Closed-walk bounds for the Γ-matrix Kitaev model on a modulated diamond lattice, K = (1, 3, 2)

Spins 3/2, each with five anticommuting Hermitian matrices Γ that square to 1, sit on an infinite diamond lattice with a periodic pattern of couplings. Its 3D cell has eight sites (A1 to A4, B1, B2, C1, C2), and C2(0,−1,0) is C2 shifted by (0,−1,0) cells. Each cell's 16 bonds form three symmetry classes:
class 1, K₁ = 1: A1–B1, A2–B2, A3–B2, A4–B1 (making three-site paths)
class 2, K₂ = 3: A1–C1, A1–C2, A2–C1, A2–C2(0,−1,0), A3–C1(1,0,0), A3–C2, A4–C1(1,0,0), A4–C2(0,−1,0) (making sheets)
class 3, K₃ = 2: A1–B2(−1,1,−1), A2–B1(0,−1,1), A3–B1(1,0,1), A4–B2(0,0,−1) (making three-site paths)
A site uses a different Γ for each of its bonds in H = Σ K ΓᵢΓⱼ. Bound the ground-state energy per site, e, without assuming a flux sector.

Bounds are rounded outwards (lower ones down, upper ones up), and any percentage after “over” down. Gaps come from the printed bounds.

Kitaev's mapping turns H into free Majorana fermions with conserved bond signs uᵢⱼ = −uⱼᵢ = ±1. For the best signs, e = −⟨|ε|⟩/2, averaged over the eigenvalues ε of Mᵢⱼ = iKuᵢⱼ. Row sums show |ε| ≤ 12. The moments μₙ = ⟨εⁿ⟩ count closed walks, and odd loops cancel against their reverses. Let w₁, w₂, w₃ be the mean product of iu around these loops, from −1 (π flux) to 1:
w₁: A1–C1–A3(−1,0,0)–B1(0,0,1)–A2(0,1,0)–C2, four hexagons a cell
w₂: A1–C1–A2–B2–A3–C2, four hexagons a cell
w₃: A2–B2–A4(0,0,1)–B1(0,0,1)–A3(−1,0,0)–C1, eight hexagons a cell
With ΣK² = 23 at A1, 10 at B1 and 36 at C1,
  μ₂ = 23
  μ₄ = 1048
  μ₆ = 56846 + 1944w₁ + 486w₂ + 432w₃
  μ₈ = 3320962 + 277344w₁ + 73224w₂ + 55872w₃ + 42184v
where −1 ≤ v ≤ 1 averages the 24 further loops a cell that 8 steps can trace.

Cauchy–Schwarz gives e ≥ −√μ₂/2 ≥ −2.3980. An even polynomial that touches t = |ε| from above at 3 and 8 uses more:
  83520 + 13465t² − 170t⁴ + t⁶ − 63888t = (t − 3)²(t − 8)²(145 + 22t + t²) ≥ 0.
Averaging gives 63888⟨|ε|⟩ ≤ 271901 + 1944w₁ + 486w₂ + 432w₃, which is at most 274763, at w₁ = 1, w₂ = 1 and w₃ = 1. So e ≥ −274763/127776 > −2.1504.

For a trial sector, take u = 1 along each bond as listed, but −1 on A1–B1, A2–C1, A3–C2 and A4–B2(0,0,−1), repeated in every cell. Then w₁ = 1, w₂ = 1 and w₃ = 1, and this sector has μ₄ = 1048 and μ₆ = 59708. Hölder's inequality gives e ≤ −√(μ₂³/μ₄)/2 ≤ −1.7036, and polynomials under |ε| of degree 8, 12 and 32 give −1.9175, −2.0007 and −2.0608. An uncertified band sum is −2.0722.

Any even polynomial above |ε| on [0, 12] bounds e from below once every loop is given its worst flux. A linear program picks one of each degree, and Sturm's theorem checks it. The last two columns describe the uncertified optimum, and like the gap they use the loop relations.
degree | loop types | e ≥ | with loop relations | relative gap to −2.0608 | touches at t | w₁, w₂, w₃
2 | 0 | −2.3980 | −2.3980 | 16% | 4.8 | –
4 | 0 | −2.2942 | −2.2942 | 11% | 4.3, 12.0 | –
6 | 3 | −2.1491 | −2.1491 | 4.3% | 3.0, 7.7 | 1, 1, 1
8 | 11 | −2.1406 | −2.1351 | 3.6% | 2.8, 7.5, 12.0 | 1, 1, 1
10 | 37 | −2.1224 | −2.1067 | 2.2% | 2.3, 6.1, 8.5 | 1, 1, 1
12 | 159 | −2.1222 | −2.1031 | 2.1% | 2.2, 5.8, 8.4, 12.0 | 1, 1, 1
The 3702 loop relations at degree 12 are among the linear inequalities that follow when two loops' signs fix that of a third.

The best lower bound is the table's entry for degree 12 with loop relations, from a separate polynomial that isn't printed. So −2.1031 ≤ e ≤ −2.0608. At degree 12 with the loop relations, w₁ ≤ −0.61 would force e ≥ −2.0603, so over 19% of those hexagons have zero flux. The 0.0423 between the bounds is too wide for this energy argument to fix the sign of w₁, w₂ or w₃.